Eight bosons on Haldane's sphere at 2l = 8 with Coulomb repulsion

N = 8 bosons share the 9 orbitals of one Landau level on a sphere, a finite shell with l = 4. That is one flux quantum below the value 2l = (3/2) N − 3 of Jain's ν = 2/3 state. With n_m the number of pairs of angular momentum 2l − m (m even), and Haldane's pseudopotentials V_m as coefficients,
H = 0.9872 n₀ + 0.3937 n₂ + 0.308 n₄ + 0.2757 n₆ + 0.2647 n₈.
These are the rounded values for 1/r (in units of e²/εℓ) in the n = 0 Landau level, with r the chord in magnetic lengths ℓ and radius √4. There is no neutralizing background. Bound the ground-state energy E.

Bounds are rounded outwards (lower ones down, upper ones up), and the certificate's constant down. Gaps come from the printed numbers.

The 5 numbers n_m ≥ 0 sum to 28. Spread evenly over the pair states they give 16.37, the mean energy of all 12,870 states. The occupations 200040002 of the L_z orbitals give E ≤ 13.31. An unrestricted condensate (80 ms) gives E ≤ 14.29. The best vector in 526 occupation states (20 ms) gives E ≤ 12.09. Gaps to the best upper bound are given as shares of the 4.28 gained below that mean.

Minimizing ⟨H⟩ over mean n_m, under conditions that every state obeys, bounds E from below. The rank-k density multipole has the square G_k = 8 + 2 Σ R_k(m) n_m ≥ 0, where the 6j symbol in R_k(m) = 9(−1)^m{4 4 8−m; 4 4 k} makes it a polynomial in x = (8 − m)(9 − m)/40 − 1: R₁ = x, R₂ = (120 x² + 3 x − 40)/77.
With G₁ alone, the minimum 10.18 has n₂ = 200/11 and n₄ = 108/11, where R₁ ≈ 0.050, −0.500 and G₁ = 0. Dually, with rounded multipliers, every V_m ≥ 0.3859 + 0.1558 R₁, and Σ R_k n_m ≥ −4, so E ≥ 28·0.3859 − 4·0.1558 ≥ 10.18.
With G₁ and G₂ alone, the minimum 10.97 has n₀ = 100/81, n₂ = 560/27 and n₈ = 488/81, where R₂ ≈ 0.509, −0.514, 1.000 and G₁ = G₂ = 0. Dually, again with rounded multipliers, every V_m ≥ 0.4927 + 0.4664 R₁ + 0.2383 R₂, so E ≥ 28·0.4927 − 4·0.7047 ≥ 10.97.
With G₁, …, G₃ alone, the minimum 11.30 has n₀ ≈ 2.00, n₂ ≈ 18.34, n₆ ≈ 7.65 and n₈ ≈ 0.0165, where R₃ ≈ 0.255, −0.155, −0.217, −1.000 and G₁ = G₂ = G₃ = 0.
Each row gives the bound, and the multipole that its minimum violates most, both from unrounded n_m.
conditions | E ≥ | gap | worst multipole | time
G_k, k ≤ 1 | 10.18 | 45% | G₂ = −14 | <1 ms
G_k, k ≤ 2 | 10.97 | 26% | G₃ = −9.8 | <1 ms
G_k, k ≤ 3 | 11.30 | 18% | all ≥ 0 | <1 ms
Onsager's choice, subtracting the potential's own multipole expansion, gives 10.60 (gap 35%).

A rounded certificate for the full linear program subtracts
0.211 G₁ + 0.122 G₂ + 0.033 G₃
from H, leaving the constant −2.9280 and pair energies ≥ 0.5081. So E ≥ 28·0.5081 − 2.9280 ≥ 11.29. The best trial state's excess of 0.80 over that sits, by unrounded values, in G₂ (43%), G₃ (36%), n₄ (12%) and G₁ (8%), with the other 1% in smaller terms. The unrounded certificate, which isn't printed, proves the stronger 11.30.

In all, 11.30 ≤ E ≤ 12.09, with the lower bound from the unrounded certificate.

The mean n_m at each optimum, and the structure factor from all the unrounded n_m (uncertified):
m | x | spread evenly | linear program | best trial
0 | 0.80 | 10.58 | 2.00 | 3.70
2 | 0.05 | 8.09 | 18.34 | 13.13
4 | −0.50 | 5.60 | 0 | 5.94
6 | −0.85 | 3.11 | 7.65 | 4.87
8 | −1.00 | 0.62 | 0.02 | 0.35
G_k/8 for k = 1, …, 8, linear program: 0, 0, 0, 2.42, 3.77, 0.99, 1.73, 2.00.
Best trial: 0.04, 0.35, 1.08, 1.83, 2.42, 1.69, 1.98, 1.87.

Adding ⟨H⟩ ≤ 12.09 and extremizing each quantity proves that every ground state has 1.99 ≤ ⟨n₀⟩ ≤ 3.93, 9.82 ≤ ⟨n₂⟩ ≤ 18.54, 6.77 ≤ ⟨G₅⟩ ≤ 30.19 and G₁ ≤ 3.72. As L(L + 1) = 20 G₁, its angular momentum is L ≤ 8, out of a possible 32.